Relaxation rate of a birth–death process with saturable gain

A count n = 0, 1, 2, … rises by one at rate b(n) = 4(n + 1)/(n + 3) (saturable gain) and falls by one at rate d(n) = 0.1n(n − 1) + 4 min(n, 2) (pairwise competition + service). Bound the generator's gap Δ, with no cut-off on n.

Bounds are rounded outwards (lower ones down, upper ones up), and the constant B in Hardy's inequality is rounded up. Percentages come from the printed bounds.

For any observable f, the differences f(n+1) − f(n) decay under a tridiagonal matrix whose row n is −d(n), a(n) = b(n) + d(n+1), −b(n+1). Constants drop out, so its lowest level is Δ. A positive trial vector with successive ratios v(n) gives Chen's Barta-type bound Δ ≥ inf κ(n), κ = a(n) − d(n)/v(n−1) − b(n+1)v(n).
With v = 1, κ = (n³ + 7n² + 12n − 40)/[5(n + 3)(n + 4)] for n ≥ 2, and runs 10/3, 3.8, 2/15, 43/105, 23/35, 8/9, …. Its least value is at n = 2, so Δ ≥ 2/15.
With v = 7/4, κ = (3n⁴ + 32n³ + 143n² + 762n + 1060)/[70(n + 3)(n + 4)] for n ≥ 2, and runs 11/6, 26/7, 173/105, 41/21, 2.35, 179/63, …. Its least value is at n = 2, so Δ ≥ 173/105.

From π(n+1)/π(n) = b(n)/d(n+1), the equilibrium π runs 0.691, 0.230, 0.056, 0.016, 0.0045, …, with median 0. Hardy's inequality gives Δ ≥ 1/(4B), where B is the largest product of a tail's probability and the resistance Σ1/(πb) between it and the median. From the unrounded π, the largest is 0.3087 × 1.085 for n ≥ 1. So Δ ≥ 1/(4 × 0.335) ≥ 0.746.

To force κ ≥ x, take p(n) = b(n+1)v(n) from the pivots p(n) = a(n) − x − b(n)d(n)/p(n−1):
n | b | d | a | p at x = 2.53, rounded down | at 2.54, up
0 | 4/3 | 0 | 16/3 | 2.803 | 2.794
1 | 2 | 4 | 10.2 | 4.815 | 4.797
2 | 2.4 | 8.2 | 11 | 4.382 | 4.358
3 | 8/3 | 8.6 | 178/15 | 4.103 | 4.065
4 | 20/7 | 9.2 | 90/7 | 3.92 | 3.851
5 | 3 | 10 | 14 | 3.816 | 3.67
6 | 28/9 | 11 | 689/45 | 3.813 | 3.447
7 | 3.2 | 12.2 | 16.8 | 4.031 | 2.935
8 | 36/11 | 13.6 | 1016/55 | – | 0.7678
9 | 10/3 | 15.2 | 61/3 | – | −48.19
As p(7) ≥ (6/5)b(8), continue with v = 6/5. Then κ(8 + j) − 2.53 ≥ (5j⁴ + 250j³ + 3926j² + 22003j + 24132)/[300(j + 11)(j + 12)] ≥ 0, so Δ ≥ 2.53. The pivot −48.19 shows that a finite block has a level at or below 2.54, so Δ ≤ 2.54.

The same two tests, with x optimized:
pivots kept | tail v | Δ ≥ | Δ ≤ | width over the best upper bound | seconds
2 | 7/4 | 1.64 | 4.04 | 95% | 0.09
4 | 5/3 | 2.33 | 3.05 | 28% | 0.1
6 | 9/7 | 2.518 | 2.67 | 6.0% | 0.07
7 | 6/5 | 2.5298 | 2.588 | 2.3% | 0.1
9 | 11/10 | 2.53421 | 2.5405 | 0.25% | 0.1
11 | 21/20 | 2.53449 | 2.53487 | 0.015% | 0.09
13 | 1 | 2.53451 | 2.53453 | <0.001% | 0.09

So 2.53451 ≤ Δ ≤ 2.53453, a width of under 0.001% of the upper bound. Hardy reaches 29% of that bound, and v = 7/4 reaches 65%. The test function n has ⟨b⟩/Var n ≈ 1.58/0.546, about 1.14 times that bound (uncertified).